The best shape of cluster for the Hubbard model on the square bilayer at n = 1

Spin-½ electrons move on an infinite two-dimensional lattice with sites A and B in each cell. Each cell's bonds, with the far end's cell offset in brackets, are of two types:
  α: A–A(1,0), B–B(1,0), A–A(0,1), B–B(0,1), with t = 1
  β (between the layers): A–B, with t = 2
Each site has five bonds.

  H = −Σ_bonds t T_ij + Σ_sites (U/2) q_i²,

with T_ij = Σ_σ (c†_iσ c_jσ + h.c.) and q_i = n_i − 1. Here U = 5. There is n = 1 electron per site, and e is the ground-state energy per site.

Which of these clusters of five sites gives the highest lower bound on e? Sites are named by position, so B10 is site B of cell (1,0).
  (a) A00 B00 A01 A11 A12
  (b) A01 B01 A02 A10 A11
  (c) A01 B01 A10 A11 A12
  (d) A00 A01 B01 A02 A11
  (e) A00 A01 B01 A02 B11
  (f) A00 B00 A01 B10 A11
  (g) A00 B00 A01 A11 B11
  (h) A00 B00 A01 A10 A11
  (i) A00 B00 A01 B01 A10

Bounds are rounded outwards (lower ones down, upper ones up), and a tiny safety margin can shift even round values. Gaps come from the printed numbers.

Averaging a ground state over the lattice's symmetries keeps its energy and gives equivalent terms equal means. All sites are equivalent. So if a cluster operator h has the same total coefficient, for each type of term, as one cell of H, then 2e = ⟨h⟩, which is at least the lowest level λ of h over all sectors of particle number and Sᶻ. Particle–hole symmetry makes a chemical potential unnecessary. A cluster's means refer to the lowest state of h, or to a mixture if there are several. A cell has four α bonds and one β bond, so with the sites numbered as listed, equal weights are:
cluster | bonds | shape | weight of a bond (α, β) | of a site
(a) | α 13 34 45, β 12 | path | 4/3, 1 | 2/5
(b) | α 13 15 45, β 12 | tree | 4/3, 1 | 2/5
(c) | α 14 34 45, β 12 | tree | 4/3, 1 | 2/5
(d) | α 12 24 25, β 23 | star | 4/3, 1 | 2/5
(e) | α 12 24 35, β 23 | tree | 4/3, 1 | 2/5
(f) | α 13 24 35, β 12 | path | 4/3, 1 | 2/5
(g) | α 13 34, β 12 45 | path | 2, 1/2 | 2/5
(h) | α 13 14 35 45, β 12 | 4-ring, one dangling site | 1, 1 | 2/5
(i) | α 13 15 24, β 12 34 | 4-ring, one dangling site | 4/3, 1/2 | 2/5

Upper bounds come from trial states. Uncorrelated sites, filled at random so as to minimize just the on-site terms, have energy 0. A Hartree–Fock state in a doubled cell (local spins up to 0.31, hardly any net spin) gives e ≤ −1.2297. Separate strips holding 4/5 of the bonds, in matrix-product states of bond dimension 120, give e ≤ −1.2326. A gap is the distance from a lower bound to −1.2326, relative to the energy 1.2326 gained over the uncorrelated sites.

N lists the particle numbers in one optimal mixture, with uncertified probabilities.
cluster | equal weights | optimized weights | gap | N | seconds
(a) | −3.1854 | −2.9779 | 142% | 4 (0.08), 5 (0.84), 6 (0.08) | 0.2
(b) | −3.0113 | −2.4328 | 97% | 4 (0.09), 5 (0.81), 6 (0.09), others (0.01) | 0.3
(c) | −3.1264 | −2.8468 | 131% | 4 (0.06), 5 (0.88), 6 (0.06) | 0.1
(d) | −2.4372 | −2.0509 | 66% | 3 (0.018), 4 (0.131), 5 (0.698), 6 (0.131), 7 (0.019), others (0.003) | 0.1
(e) | −2.8333 | −2.4328 | 97% | 4 (0.092), 5 (0.814), 6 (0.091), others (0.003) | 0.1
(f) | −3.0783 | −2.9042 | 136% | 4 (0.028), 5 (0.945), 6 (0.027) | 0.1
(g) | −3.0193 | −2.9048 | 136% | 4 (0.02), 5 (0.96), 6 (0.02) | <0.1
(h) | −2.7314 | −2.3751 | 93% | 5 | <0.1
(i) | −2.4989 | −2.3101 | 87% | 5 | 0.2

Cluster (d) is best either way. More bonds do not settle it: (h) has 5, against 4 in (d). Reweighting helps (b) most, by 0.5785.

The weights of (a) round to
  h = −2.35 T_13 − 1.1 T_34 − 0.55 T_45 − 2 T_12 + 2.61 q_1² + 0.4 q_2² + 1.28 q_3² + 0.81 q_4² − 0.1 q_5².
With 0, 1, 2, … electrons the lowest levels are about 5.00, −0.05, −3.69, −5.03, −5.955, −5.956, −5.955, −5.03, −3.69, −0.05, 5.00. The proved minimum gives e ≥ −5.9558/2 = −2.9779.

The weights of (i) round to
  h = −2.03 T_13 − 1.35 T_15 − 0.62 T_24 − 1.34 T_12 − 0.66 T_34 + 3.55 q_1² + 0.09 q_2² + 0.46 q_3² + 0.63 q_4² + 0.27 q_5².
The levels are about 5.00, −0.19, −3.17, −4.02, −4.51, −4.620, −4.51, −4.02, −3.17, −0.19, 5.00. The proved minimum gives e ≥ −4.6202/2 = −2.3101.

For (d), h is the sum over rows of the coefficient times the average of the operators.
operators | equal share | mean at equal shares (uncertified) | optimized coefficient, rounded
q_i², total 5:
  q_1², q_4², q_5² | 3/5 | 0.13 | 0
  q_2² | 1/5 | 0.44 | 5
  q_3² | 1/5 | 0.28 | 0
The terms that leave no choice add −4(T_12 + T_24 + T_25)/3 − 2 T_23.
The levels are about 5.00, −1.45, −4.102, −4.102, −4.102, −4.102, −4.102, −4.102, −4.102, −1.45, 5.00. The proved minimum gives e ≥ −4.1018/2 = −2.0509. Equal weights let ⟨q_2²⟩ exceed ⟨q_1²⟩ by 0.31, and the optimum brings both to about 0.31.

The gap 0.8183 of (d) splits among the terms of H by the difference of their uncertified means:
term | coefficient per site | mean in the bound | in the best trial state | part of the gap
T_ij on α bonds | −2 | 0.8079 | 0.3050 | 1.006
T_ij on β bonds | −1 | 1.2118 | 1.2757 | −0.064
q_i² | 2.5 | 0.3107 | 0.2613 | −0.124

Two shapes can share H, each adding its own λ. Pairing (d) with (i) gives −2.0389, and pairing it with (a), (b), (c), (e), (f), (g) or (h) gains nothing at this precision.

Result: −2.0389 ≤ e ≤ −1.2326, a gap of 65%. The lower bound comes from pairing (d) with (i), by a separate certificate that is not shown.

With U set to zero, the optimized bounds become (a) −4.0720, (b) −3.4642, (c) −3.9424, (d) −3.0551, (e) −3.4642, (f) −4.0001, (g) −4.0001, (h) −3.4143 and (i) −3.3334, so the lead is unchanged.